Free energy of a mixed-spin Heisenberg cluster on an open chain of 8

Quantum spins a, c, e, g of size 3/2 and b, d, f, h of size 1/2 have H = ΣJ S·S′ = a·b + b·c + c·d + d·e + e·f + f·g + g·h. With ħ and Boltzmann's constant 1, bound F = −T ln Z at T = 1.

Bounds are rounded outwards (lower ones down, upper ones up), and the gaps between them come from the printed numbers.

There are 4⁴ × 2⁴ = 4096 states. With X = S(S + 1) = 15/4 and 3/4, the means mₙ of Hⁿ over them are m₁ = 0, m₂ = ΣJ²XX′/3 = (7×(3/4)×(15/4))/3 = 105/16 and, with no triangles, m₃ = −ΣJ³XX′/6 = −(7×(3/4)×(15/4))/6 = −105/32. Exact integer traces give the next ones as 28185/256, −43635/256, 11069025/4096, −64075095/8192.

Adding angular momenta, b·(a + c) ≥ −2, d·(c + e) ≥ −2, f·(e + g) ≥ −2 and g·h ≥ −5/4, so H ≥ −29/4. Parallel spins give the ceiling 21/4.

Z/4096 is the mean over the spectrum of φ(x) = exp(−x), whose derivatives alternate in sign. A Gauss, Radau or Lobatto rule replaces the spectrum by a few weighted nodes with the same first K moments. It fixes none, one or both of those two ends as nodes, and the others are the roots of an orthogonal polynomial. By Hermite's remainder it overestimates Z if it has a node at −29/4, and otherwise underestimates it.
K = 2: Radau gives (105/946) φ(−29/4) + (841/946) φ(105/116) ≈ 156.29 + 0.36, so F ≥ −13.372.
   Radau gives (21/26) φ(−5/4) + (5/26) φ(21/4) ≈ 2.819 + 0.001, so F ≤ −9.354.
K = 3: Lobatto gives (21/370) φ(−29/4) + 0.8163 φ(−5/16) + (113/890) φ(21/4) ≈ 79.92 + 1.12 + 0.0007, so F ≥ −12.713.
   Gauss, from the roots of 16x² + 8x − 105, gives 0.4514 φ((−1 − √106)/4) + 0.5486 φ((−1 + √106)/4) ≈ 7.603 + 0.054, so F ≤ −10.353.
K = 4: Radau, from the roots of 12656x² − 15248x − 63525, gives 0.02742 φ(−29/4) + 0.56972 φ(−1.7176) + 0.4029 φ(2.922) ≈ 38.61 + 3.17 + 0.02, so F ≥ −12.051.
   Radau, from the roots of 112x² + 304x − 425, gives 0.27908 φ(−3.7313) + 0.6481 φ(1.017) + (155/2129) φ(21/4) ≈ 11.65 + 0.23 + 0.0004, so F ≤ −10.792.
K = 5: Lobatto, from the roots of 20272x² + 18256x − 88415, gives 0.01714 φ(−29/4) + 0.4032 φ(−2.587) + 0.5264 φ(1.686) + 0.05324 φ(21/4) ≈ 24.13 + 5.36 + 0.10 + 0.0003, so F ≥ −11.706.
   Gauss, from the roots of 3472x³ + 4984x² − 55757x − 21315, gives 0.150547 φ(−4.62236) + 0.59194 φ(−0.3731) + 0.25751 φ(3.560) ≈ 15.316 + 0.860 + 0.007, so F ≤ −11.101.
K = 6: Radau, from the roots of x³ − 0.91928x² − 13.222x + 5.6803, gives 0.011083 φ(−29/4) + 0.2572 φ(−3.425) + 0.5454 φ(0.4229) + 0.1863 φ(3.922) ≈ 15.61 + 7.90 + 0.36 + 0.004, so F ≥ −11.491.
   Radau, from the roots of x³ + 4.169x² − 8.640x − 16.51, gives 0.090572 φ(−5.218) + 0.48555 φ(−1.330) + 0.38562 φ(2.379) + 0.038261 φ(21/4) ≈ 16.72 + 1.84 + 0.04 + 0.0002, so F ≤ −11.240.

Twenty traces took 17 s. Gaps are relative to −T ln 4096 − F, which is 3.04 at the last row's midpoint, and some odd K are skipped.
K | F ≥ | F ≤ | gap
6 | −11.491 | −11.240 | 8.3%
7 | −11.409 | −11.315 | 3.1%
8 | −11.374 | −11.342 | 1.1%
9 | −11.3627 | −11.3533 | 0.31%
10 | −11.3590 | −11.3564 | 0.086%
12 | −11.35768 | −11.35752 | 0.0053%
14 | −11.3575966 | −11.3575899 | 0.00022%
15 | −11.3575937 | −11.3575924 | 4.3×10⁻⁵%
For the lower bound at K = 6, the bond-by-bond floor −35/4 gives −11.712, and the floor −7.14 from a certified diagonalization gives −11.477.

Lieb's coherent-state bounds put Z/4096 between those of classical spins of lengths S and S + 1. On this tree they are products of sinh(u)/u over bonds, where u is |J|/T times the two lengths. The shorter spins have u = 3/4 (×7) and the longer ones 15/4 (×7), so −20.46 ≤ F ≤ −8.96.

The susceptibility has χT = tr M²e^(−H/T)/Z, with M = ΣSᶻ. The same rules bound that trace, on the spectrum weighted by M², and it is divided by the opposite bound on Z. The mean of M² over all states is ΣX/3 = 6, that of M²H is (2/9)ΣJXX′ = 35/8, and higher powers of H give 685/16, 7265/128, 46505/64, 1563055/2048. With K = 12:
T | F ≥ | F ≤ | χT ≥ | χT ≤
4 | −34.113 | −34.112 | 5.036 | 5.037
2 | −18.303 | −18.302 | 4.386 | 4.387
1 | −11.358 | −11.357 | 3.941 | 3.944
1/2 | −8.77 | −8.74 | 4.23 | 4.55
1/4 | −7.89 | −7.73 | 3.07 | 9.44